Band minimum with anisotropic spin–orbit coupling, in a square lattice with plane group p4mm

A spin-½ particle in the infinite plane has H = p² + 0.6 p₁σy − 0.3 p₂σx + V, where p₁ and p₂ are the components of −i∇ along ∇x and across it (on the side of ∇y), and

V = 0.6 C₁ − 0.4 C₂
C₁ = cos 2x + cos 2y
C₂ = cos 2x cos y + cos x cos 2y

Lengths are in units of a/2π and energies of (2πħ/a)²/2m, for a square of side a. Reciprocal vectors G = (h, j) have integer entries, and |G|² = h² + j². Bound its least energy E₁ over all Bloch vectors.

Bounds are rounded outwards (lower ones down, upper ones up), and squared distances are rounded up. Percentages come from the printed numbers.

Term by term V ≥ −(0.6×2 + 0.4×2) = −2, and subdividing the cell proves V ≥ v = −1.27. First bound E₀, the least energy of p² + V, whose eigenfunction is positive and so fully symmetric.

function | t = p² | mean square
f₁ = 1 | 0 | 1
f₂ = cos x + cos y | 1 | 1
f₃ = cos 2x + cos 2y | 4 | 1
f₄ = cos 2x cos y + cos x cos 2y | 5 | 1/2
f₅ = cos 2x cos 2y | 8 | 1/4
f₆ = cos 3x cos 2y + cos 2x cos 3y | 13 | 1/2
f₇ = cos 4x + cos 4y | 16 | 1
f₈ = cos 4x cos y + cos x cos 4y | 17 | 1/2

C₁f₁ = f₃
C₂f₁ = f₄
Vf₁ = 0.6 f₃ − 0.4 f₄
C₁f₃ = f₁ + 2 f₅ + (1/2) f₇
C₂f₃ = (1/2) f₂ + (1/2) f₄ + (1/2) f₆ + (1/2) f₈
Vf₃ = 0.6 f₁ − 0.2 f₂ − 0.2 f₄ + 1.2 f₅ − 0.2 f₆ + 0.3 f₇ − 0.2 f₈

Orthogonal to f₁ and f₃, p² + V ≥ t + v ≥ 1 − 1.27 = −0.27. So E = −0.284 is a lower bound if the Schur complement of p² + V − E on f₁ and f₃ is nonnegative. Each other function lowers that by at most the product of its couplings over t + v − E, which leaves [[a, b], [b, c]], with
a = 0.284 − 0.08/4.014 ≥ 0.264
c = 4.284 − 0.04/0.014 − 0.02/4.014 − 0.36/7.014 − 0.02/12.014 − 0.09/15.014 − 0.02/16.014 ≥ 1.3616
|b| = |0.6 − 0.04/4.014| ≤ 0.5901
As a > 0 and ac ≥ b², E₀ ≥ −0.284. From above, f₁ + u f₃ has energy (1.2 u + 4 u²)/(1 + u²), and u = −0.15 gives E₀ ≤ −0.088. More functions give −0.10344 ≤ E₀ ≤ −0.10343.

Without V the least energy is min [p² − 0.6 |p|] = −0.09, so E₁ ≥ −1.3600. Multiplying the minimizing spinor plane wave by that eigenfunction gives E₁ ≤ E₀ − 0.09 ≤ −0.1934. Completing squares, H = (p₁ + 0.3σy)² + (p₂ − 0.15σx)² − 0.1125 + V. A gauge field, even a matrix one, can't bring the kinetic energy below that of the spinor's modulus, so this diamagnetic inequality gives E₁ ≥ E₀ − 0.1125 ≥ −0.2160. Or give a share s of p² to the spin terms and the rest to V, and add the two parts' least energies. These rows include the best of s = 0.1, 0.2, …, 0.9:

s | spin part ≥ | lattice part ≥ | E₁ ≥
0.3 | −0.3000 | −0.1460 | −0.4460
0.5 | −0.1800 | −0.2001 | −0.3801
0.7 | −0.1286 | −0.3107 | −0.4393

V's symmetries that keep the two axes, with the spin turned to match, and time reversal leave 1/4 of the zone, a quadrilateral with corners Γ = (0, 0), X = (1/2, 0), X′ = (0, 1/2) and M = (1/2, 1/2). Keep 138 spinor waves, and use H ≥ p² − 0.6 |p| − 1.27 on the rest, with |p| ≥ |G| − max |k|, in a Schur complement at energy 0.5, to get a lower matrix. Cut the domain into cells, and let μ be the lower matrix's least eigenvalue at k, which is at most the lowest band there. For any point c, μ − |k − c|² is concave in k, so its least value at the corners bounds the whole cell. With rounded entries, eight triangles give E₁ ≥ −0.1958:

corners | μ there | c | squared distance to c | least difference
Γ, X′, M | −0.1099, −0.0160, 0.0245 | (0.18, 0.18) | 0.0648, 0.1348, 0.2048 | −0.1803
Γ, (1/4, 0), (1/4, 1/4) | −0.1099, −0.1922, −0.1503 | (0.25, 0.04) | 0.0641, 0.0016, 0.0441 | −0.1944
(1/4, 0), (5/16, 0), (5/16, 1/16) | −0.1922, −0.1944, −0.1916 | (0.3, 0.01) | 0.0026, 0.0003, 0.0030 | −0.1948
(1/4, 0), (3/8, 1/8), (1/4, 1/4) | −0.1922, −0.1775, −0.1503 | (0.27, 0.04) | 0.0020, 0.0183, 0.0445 | −0.1958
(1/4, 1/4), X, M | −0.1503, −0.1567, 0.0245 | (0.38, 0.12) | 0.0338, 0.0288, 0.1588 | −0.1855
(5/16, 0), (3/8, 0), (5/16, 1/16) | −0.1944, −0.1892, −0.1916 | (0.31, 0.01) | 0.0002, 0.0044, 0.0028 | −0.1946
(5/16, 1/16), (3/8, 0), (3/8, 1/8) | −0.1916, −0.1892, −0.1775 | (0.33, 0.04) | 0.0009, 0.0037, 0.0093 | −0.1929
(3/8, 0), X, (3/8, 1/8) | −0.1892, −0.1567, −0.1775 | (0.38, 0.02) | 0.0005, 0.0148, 0.0111 | −0.1897

Ritz's value at about (0.300, 0), found by the bisection below, gives E₁ ≤ −0.194508. The slack is the distance to the best upper bound, as a share of E₀ − E₁ ≈ 0.0911. Now bisect the worst cell repeatedly, each half keeping its parent's bound if that is better. Here the corner values and distances aren't rounded.

method | E₁ ≥ | slack | time
diamagnetic | −0.2160 | 24% | –
sharing, s = 0.5 | −0.3801 | 204% | –
two triangles | −0.2027 | 9.0% | 31 ms
eight triangles | −0.19463 | 0.13% | 0.2 s
30 triangles | −0.194509 | 0.0011% | 0.6 s

So −0.194509 ≤ E₁ ≤ −0.194508. At Γ the band is at least −0.1099, so the minimum isn't there. The spin terms gain between 1.01 and 1.02 times what they do without V. At other couplings:

spin–orbit terms times | E₀ − E₁ | without V | a near-best k
0.5 | [0.0227, 0.0228] | 0.0225 | (0.15, 0)
1 | [0.0910, 0.0911] | 0.0900 | (0.30, 0)
1.5 | [0.2047, 0.2048] | 0.2025 | (0.45, 0)